Density-matrix bounds for H₂BNH⁻ as the orbital space grows

The model geometry is planar Cs, with these bond lengths in Å: B–N 1.37; B–H1 1.26; B–H2 1.25; N–H3 1.03. Angles: H1–B–N 126°, H2–B–N 120°, H3–N–B 109°. Dihedral: H1–B–N–H3 0°. H(M) is the Coulomb Hamiltonian of 10 electrons in the 5 highest filled orbitals of restricted Hartree–Fock/def2-SVP and the first M − 5 of their MP2 natural virtual orbitals, with 3 inner orbitals (3 a′) kept full. This finite model is defined by its integrals in double precision, and its lower bounds say nothing about the continuum.

Orbitals (Cs labels; main atomic weights; outer means beyond the valence shells):
1 (a′): σ(B–N, B–H, N–H); B 2s 28%, N 2p 27%, H2 1s 18%
2 (a′): σ(B–H1, N–H3); B 2p 31%, N 2p 27%, H1 1s 24%
3 (a′): σ(B–N, B–H2); B 2p 33%, N 2p 32%, H2 1s 26%
4 (a′): σ(B–H, N–H); N 2p 53%, H1 1s 17%
5 (a″): π(B–N); N 2p 68%, B 2p 31%
6 (a″): π*(B–N); B 2p 61%, N 2p 32%
7 (a′): σ*(B–N, N–H3); N 2p 26%, H3 1s 21%, B 2s 19%, non-valence 14%
8 (a′): σ*(B–H1, N–H3); B 2p 21%, N 2p 20%, H3 1s 14%, non-valence 34%
9 (a′): σ*(B–H); H2 1s 30%, B 2s 26%, B 2p 21%
10 (a′): partly outer
11 (a′): outer

E(M) is its lowest singlet eigenvalue, in millihartree (mEh) from the Hartree–Fock determinant Φ, at −80.7893 hartree. How tight are the lower bounds at M = 6, 8, 9, 10 and 11, and does a bound for one space hold in the next?

Energy bounds are rounded outwards (lower ones down, upper ones up), and the tabulated MP2, CCSD and CCSD(T) energies towards E. The gaps and percentages that follow come from the printed numbers, and are rounded up where marked ≤.

⟨H⟩ is linear in the one- and two-electron density matrices (the moments), so its minimum under conditions that every state obeys is a lower bound, here certified in interval arithmetic. The minimizing moments are called the optimum. With annihilators a, occupations n = a†a and their total N, ⟨B†B⟩ ≥ 0 for any linear combination B of monomials aa (D), a†a† (Q) or a†a (G). For aaa (T1) or a†aa (T2), the three-electron terms cancel in ⟨B†B + BB†⟩ ≥ 0. The moments are spin-invariant, and obey the sum rules ⟨X(N − 10)⟩ = ⟨XS_z⟩ = 0 for X = 1 or a†a.

The MP2 occupations of orbitals 6 to 11 are 0.040, 0.021, 0.021, 0.012, 0.011, 0.0082. Full CI gives the trial states Ψ, which are numerically exact.
M | determinants | totally symmetric singlet functions | distinct moments | E ≤
6 | C(6,5)² = 36 | 13 | 204 | −22.5453
8 | C(8,5)² = 3,136 | 616 | 616 | −75.226
9 | C(9,5)² = 15,876 | 2,744 | 990 | −86.38
10 | C(10,5)² = 63,504 | 9,996 | 1,526 | −101.03
11 | C(11,5)² = 213,444 | 31,248 | 2,269 | −112.09

Lower bounds, each with its gap over the correlation energy −E(M) and its seconds (– was not run):
M | DQ | DQG | DQG+T1 | DQG+T1+T2
6 | −22.5454 (≤ 0.00045%, 0.02) | −22.5454 (≤ 0.00045%, 0.04) | −22.5454 (≤ 0.00045%, 0.08) | −22.5454 (≤ 0.00045%, 0.3)
8 | −419 (457%, 0.1) | −79.46 (5.6%, 0.2) | −77.50 (3.0%, 0.6) | −75.435 (0.28%, 4.2)
9 | −491 (468%, 0.3) | −97.36 (13%, 0.6) | −90.75 (5.1%, 1.3) | –
10 | −1154 (1042%, 1.2) | −122.9 (22%, 1.5) | −108.36 (7.3%, 3.9) | –
11 | −1398 (1147%, 3.7) | −136.8 (22%, 4.5) | −121.63 (8.5%, 10) | –
At M = 6 there are only two holes, for which Q is exact.

At M = 8 (moments are uncertified), the DQG optimum violates T1, for example on orbitals 5 [π(B–N)], 6 [π*(B–N)] and 8 [σ*(B–H1, N–H3)]. For B = a₈↑a₆↑a₅↑ (braces are anticommutators), {B†, B} = n₅↑n₆↑n₈↑ + (1−n₅↑)(1−n₆↑)(1−n₈↑) = 1 − n₅↑ − n₆↑ − n₈↑ + n₅↑n₆↑ + n₅↑n₈↑ + n₆↑n₈↑ has the mean 0.0004 in Ψ, but −0.0002 in that optimum. Alone, this inequality gains next to nothing.

At M = 8, the DQG optimum violates T2, for example on orbitals 1 [σ(B–N, B–H, N–H)], 2 [σ(B–H1, N–H3)], 4 [σ(B–H, N–H)], 5 [π(B–N)], 6 [π*(B–N)] and 8 [σ*(B–H1, N–H3)]. Take B₁ = a†₆↓a₈↑a₁↑, B₂ = a†₈↓a₈↑a₅↑, B₃ = a†₆↓a₈↑a₂↑ and B₄ = a†₆↓a₈↑a₄↑.
rounded mean of | Ψ | DQG
{B₁†, B₁} = n₁↑(1−n₆↓)n₈↑ + (1−n₁↑)n₆↓(1−n₈↑) = n₆↓ − n₁↑n₆↓ + n₁↑n₈↑ − n₆↓n₈↑ | 0.00805 | 0.00701
{B₂†, B₂} = n₅↑n₈↑(1−n₈↓) + (1−n₅↑)(1−n₈↑)n₈↓ | 0.00641 | 0.00659
{B₃†, B₃} = n₂↑(1−n₆↓)n₈↑ + (1−n₂↑)n₆↓(1−n₈↑) | 0.00573 | 0.00510
{B₄†, B₄} = n₄↑(1−n₆↓)n₈↑ + (1−n₄↑)n₆↓(1−n₈↑) | 0.00411 | 0.00302
{B₁†, B₂} = −[n₈↑ + (1−n₈↑)]a†₁↑a†₈↓a₆↓a₅↑ = −a†₁↑a†₈↓a₆↓a₅↑ | 0.00002 | −0.00012
{B₁†, B₃} = [(1−n₆↓)n₈↑ − n₆↓(1−n₈↑)]a†₁↑a₂↑ = −(n₆↓ − n₈↑)a†₁↑a₂↑ | 0.00102 | 0.00094
{B₁†, B₄} = [(1−n₆↓)n₈↑ − n₆↓(1−n₈↑)]a†₁↑a₄↑ = −(n₆↓ − n₈↑)a†₁↑a₄↑ | −0.00208 | −0.00191
{B₂†, B₃} = −[n₈↑ + (1−n₈↑)]a†₅↑a†₆↓a₈↓a₂↑ = −a†₅↑a†₆↓a₈↓a₂↑ | −0.00044 | −0.00095
{B₂†, B₄} = −[n₈↑ + (1−n₈↑)]a†₅↑a†₆↓a₈↓a₄↑ = −a†₅↑a†₆↓a₈↓a₄↑ | 0.00074 | 0.00130
{B₃†, B₄} = [(1−n₆↓)n₈↑ − n₆↓(1−n₈↑)]a†₂↑a₄↑ = −(n₆↓ − n₈↑)a†₂↑a₄↑ | 0.00324 | 0.00336
For B = B₁ − B₂ − 2B₃ + 3B₄, the last column gives ⟨B†B + BB†⟩ = 0.00701 + 0.00659 + 4×0.00510 + 9×0.00302 + 2×0.00012 − 4×0.00094 − 6×0.00191 − 4×0.00095 − 6×0.00130 − 12×0.00336 = −0.00572, against 0.01269 in Ψ. Alone, this 4×4 block gains next to nothing.

At M = 9, the DQG optimum violates T1, for example on orbitals 2 [σ(B–H1, N–H3)], 4 [σ(B–H, N–H)], 5 [π(B–N)] and 8 [σ*(B–H1, N–H3)]. Take B₁ = a₈↑a₅↓a₂↑ and B₂ = a₈↑a₅↓a₄↑.
rounded mean of | Ψ | DQG
{B₁†, B₁} = n₂↑n₅↓n₈↑ + (1−n₂↑)(1−n₅↓)(1−n₈↑) = 1 − n₂↑ − n₅↓ − n₈↑ + n₂↑n₅↓ + n₂↑n₈↑ + n₅↓n₈↑ | 0.0062 | 0.0052
{B₂†, B₂} = n₄↑n₅↓n₈↑ + (1−n₄↑)(1−n₅↓)(1−n₈↑) | 0.0041 | 0.0018
{B₁†, B₂} = [n₅↓n₈↑ − (1−n₅↓)(1−n₈↑)]a†₂↑a₄↑ = −(1 − n₅↓ − n₈↑)a†₂↑a₄↑ | 0.0033 | 0.0037
In the last column the cross term's size exceeds the Cauchy–Schwarz limit √(0.0052×0.0018) = 0.0031. For B = B₁ − 2B₂, ⟨B†B + BB†⟩ = 0.0052 + 4×0.0018 − 4×0.0037 = −0.0024, against 0.0094 in Ψ. Alone, this 2×2 block gains next to nothing.

At M = 9, the DQG optimum violates T2, for example on orbitals 1 [σ(B–N, B–H, N–H)], 2 [σ(B–H1, N–H3)], 5 [π(B–N)] and 9 [σ*(B–H)]. Take B₁ = a†₁↓a₉↑a₅↑, B₂ = a†₅↓a₉↑a₂↑ and B₃ = a†₅↓a₉↑a₁↑.
rounded mean of | Ψ | DQG
{B₁†, B₁} = (1−n₁↓)n₅↑n₉↑ + n₁↓(1−n₅↑)(1−n₉↑) = n₁↓ − n₁↓n₅↑ − n₁↓n₉↑ + n₅↑n₉↑ | 0.0239 | 0.0247
{B₂†, B₂} = n₂↑(1−n₅↓)n₉↑ + (1−n₂↑)n₅↓(1−n₉↑) | 0.0046 | 0.0047
{B₃†, B₃} = n₁↑(1−n₅↓)n₉↑ + (1−n₁↑)n₅↓(1−n₉↑) | 0.0029 | 0.0012
{B₁†, B₂} = [n₉↑ + (1−n₉↑)]a†₅↑a†₅↓a₂↑a₁↓ = a†₅↑a†₅↓a₂↑a₁↓ | −0.0005 | −0.0026
{B₁†, B₃} = −[n₉↑ + (1−n₉↑)]a†₅↑a†₅↓a₁↓a₁↑ = −a†₅↑a†₅↓a₁↓a₁↑ | −0.0025 | −0.0043
{B₂†, B₃} = [(1−n₅↓)n₉↑ − n₅↓(1−n₉↑)]a†₂↑a₁↑ = −(n₅↓ − n₉↑)a†₂↑a₁↑ | −0.0025 | −0.0025
For B = B₁ + 2B₂ + 3B₃, the last column gives ⟨B†B + BB†⟩ = 0.0247 + 4×0.0047 + 9×0.0012 − 4×0.0026 − 6×0.0043 − 12×0.0025 = −0.0119, against 0.0214 in Ψ. Alone, this 3×3 block gives E ≥ −97.34, closing 0.2% of the gap.

The best bounds enclose the fall in E at each step. The last two columns name the first trial state that lies below the smaller space's lower bound.
step | at least | at most | undercuts DQG | undercuts DQ
6 → 8 | −22.5454 − (−75.226) = 52.6806 | −22.5453 − (−75.435) = 52.8897 | M = 8 | M = 8
8 → 9 | −75.435 − (−86.38) = 10.945 | −75.226 − (−90.75) = 15.524 | M = 9 | none here
9 → 10 | −90.75 − (−101.03) = 10.28 | −86.38 − (−108.36) = 21.98 | M = 10 | none here
10 → 11 | −108.36 − (−112.09) = 3.73 | −101.03 − (−121.63) = 20.6 | none here | none here
So a bound does not carry over: the best one for M = 6, 8, 9 or 10 is provably false in the next space.

Floating-point approximations, and the side of E(M) on which the bounds put them:
M | MP2 | CCSD | CCSD(T)
6 | −13.7 above | −22.5453 undecided | −22.5453 undecided
8 | −69.1 above | −74.64 above | −74.85 above
9 | −77.0 above | −85.70 above | −85.99 above
10 | −88.7 above | −100.05 above | −100.58 above
11 | −98.0 above | −110.99 above | −111.59 above
With all 35 virtual orbitals, MP2 gives −218.1.